How a Zeeman field on C3 polarizes the rest of 2-chloropyridine

2-Chloropyridine, C₅H₄ClN, is the planar ring N–C(Cl)–CH–CH–CH–CH, numbered 1 to 6 in that order, with Cl7 on C2. The ring atoms lie on a circle in the yz plane, with z pointing from its centre to N1 and numbers increasing from +z towards +y, and outside bonds are radial. It has N1–C2 = 1.31, C2–C3 = 1.40, C3–C4 = 1.40, C4–C5 = 1.40, C5–C6 = 1.40, C6–N1 = 1.33, C2–Cl7 = 1.75 and C–H = 1.09 Å. Ĥ is the Coulomb Hamiltonian of 8 π electrons (50 more are frozen) in 7 orbitals: π₁² π₂² π₃² π₄² of Hartree–Fock (RHF) in cc-pVDZ, and the 3 virtual π combinations closest to the STO-3G space. Its rounded integrals define a finite-basis problem, not the continuum one. Energies are in Eh, with totals counted from E(RHF) = −705.633 Eh. The Fock levels are π₁ −0.577 (27% on C2), π₂ −0.476 (70% on Cl7), π₃ −0.394 (34% on C4), π₄ −0.348 (25% on C5), π₅ 0.198 (36% on C4), π₆ 0.207 and π₇ 0.431 (18% each on C4 and C5). Percentages are uncertified weights of orbitals on atoms and, below, of vectors in excitations i → a of the RHF determinant (only the largest are listed).

ψ is the lowest of 490 ¹A′ states (in Cs), with energy E₀. Let O_b be the π spin S_z on atom b, in Löwdin-orthogonalized projections of the valence STO-3G functions. Adding −εO_a to Ĥ, where a is C3, changes ⟨O_b⟩ by εR_b to first order. Bound R_b, first when b is N1. Bounds are rounded outwards. Widths are taken from the printed bounds; other table entries, intermediate steps and diagnostics use unrounded values.

As an exception, the self-response's ratio to the uncoupled one comes from the printed numbers. Its range is rounded outwards.

R_b = 2⟨f|K⁻¹|g⟩, where K = Ĥ − E₀, and f and g are O_aψ and O_bψ, both triplets. An untimed diagonalization, then verified, supplies ψ and the gap in K ⪰ Δ for each symmetry in which f has a part:
symmetry | states | lowest state | Δ | f consists of | ‖f‖ | ‖g‖ | ⟨f, g⟩
³A′ | 588 | 52% π₄ → π₆ | 0.188 | 23% π₄ → π₆ and 15% π₃ → π₆ | 0.399 | 0.3977 | 0.0159

For any x and y, with residuals r = f − Kx and s = g − Ky, J = ⟨f, y⟩ + ⟨x, s⟩ is off by ⟨r|K⁻¹|s⟩. As ‖2K⁻¹ − 1/Δ‖ ≤ 1/Δ, R_b lies in 2J + (⟨r, s⟩ ± ‖r‖‖s‖)/Δ (Barnsley–Robinson). With x = y = 0 this is (0.01589 ± 0.3990×0.3977)/0.188 ≈ [−0.76, 0.93]. Taking x = f/ω, with f's mean excitation energy ω = 0.282, and y likewise, gives 0.2211 + (0.01076 ± 0.1761×0.1675)/0.188 ≈ [0.12, 0.44]. Later rows make J stationary in larger spaces: the span of O_cψ over all atoms c, or excitations of the determinant. Widths are relative to the uncertified R_b = 0.296.
x and y | dimension | ms | 2J | centre shift | ± | R_b | relative width | R_a
x = y = 0 | 0 | 1 | 0 | 0.085 | 0.844 | [−0.76, 0.93] | 571% | [0.00, 1.70]
x ∝ f, y ∝ g | 1 | 1 | 0.221 | 0.057 | 0.157 | [0.12, 0.44] | 108% | [1.12, 1.46]
span of all O_cψ | 6 | 2 | 0.228 | 0.097 | 0.153 | [0.17, 0.48] | 105% | [1.17, 1.50]
singles | 12 | 3 | 0.212 | 0.209 | 0.684 | [−0.27, 1.11] | 466% | [0.90, 2.37]
up to doubles | 96 | 3 | 0.178 | 0.247 | 0.606 | [−0.19, 1.04] | 416% | [1.00, 2.32]
up to triples | 312 | 5 | 0.294 | 0.013 | 0.059 | [0.24, 0.37] | 44% | [1.26, 1.40]
up to quadruples | 510 | 7 | 0.2926 | 0.0195 | 0.0291 | [0.282, 0.342] | 20% | [1.274, 1.339]
up to quintuples | 582 | 8 | 0.2964342 | 0.0000051 | 0.0000117 | [0.296427, 0.296452] | 0.0084% | [1.280875, 1.280897]

The 6 vectors made from the correlated ψ give an interval 4.0 times narrower than the 96 excitations of the determinant.

For all atoms, beside the uncertified sum over uncoupled RHF orbitals:
b | bonds from C3 | ⟨f, g⟩ | uncoupled | x ∝ f, y ∝ g | span of all O_cψ | up to quintuples | first of all the trial spaces to fix the sign
C3 | 0 | 0.1592 | 0.372 | [1.12, 1.46] | [1.17, 1.50] | [1.280875, 1.280897] | x ∝ f, y ∝ g
C2 | 1 | −0.0744 | −0.136 | [−0.81, −0.45] | [−0.83, −0.52] | [−0.637425, −0.637379] | x ∝ f, y ∝ g
C4 | 1 | −0.0842 | −0.157 | [−0.88, −0.56] | [−0.91, −0.60] | [−0.719374, −0.719356] | x ∝ f, y ∝ g
N1 | 2 | 0.0159 | 0.004 | [0.12, 0.44] | [0.17, 0.48] | [0.296427, 0.296452] | x ∝ f, y ∝ g
C5 | 2 | 0.0169 | 0.005 | [0.14, 0.47] | [0.19, 0.51] | [0.322064, 0.322090] | x ∝ f, y ∝ g
Cl7 | 2 | −0.0025 | −0.008 | [−0.047, −0.006] | [−0.049, −0.015] | [−0.030614, −0.030594] | x ∝ f, y ∝ g
C6 | 3 | −0.0309 | −0.081 | [−0.65, −0.31] | [−0.71, −0.38] | [−0.512040, −0.512023] | x ∝ f, y ∝ g

Alternation of the sign with the number of bonds provably fails at Cl7. By the best bounds on R_a, the self-response is 3.44 to 3.45 times the uncoupled one.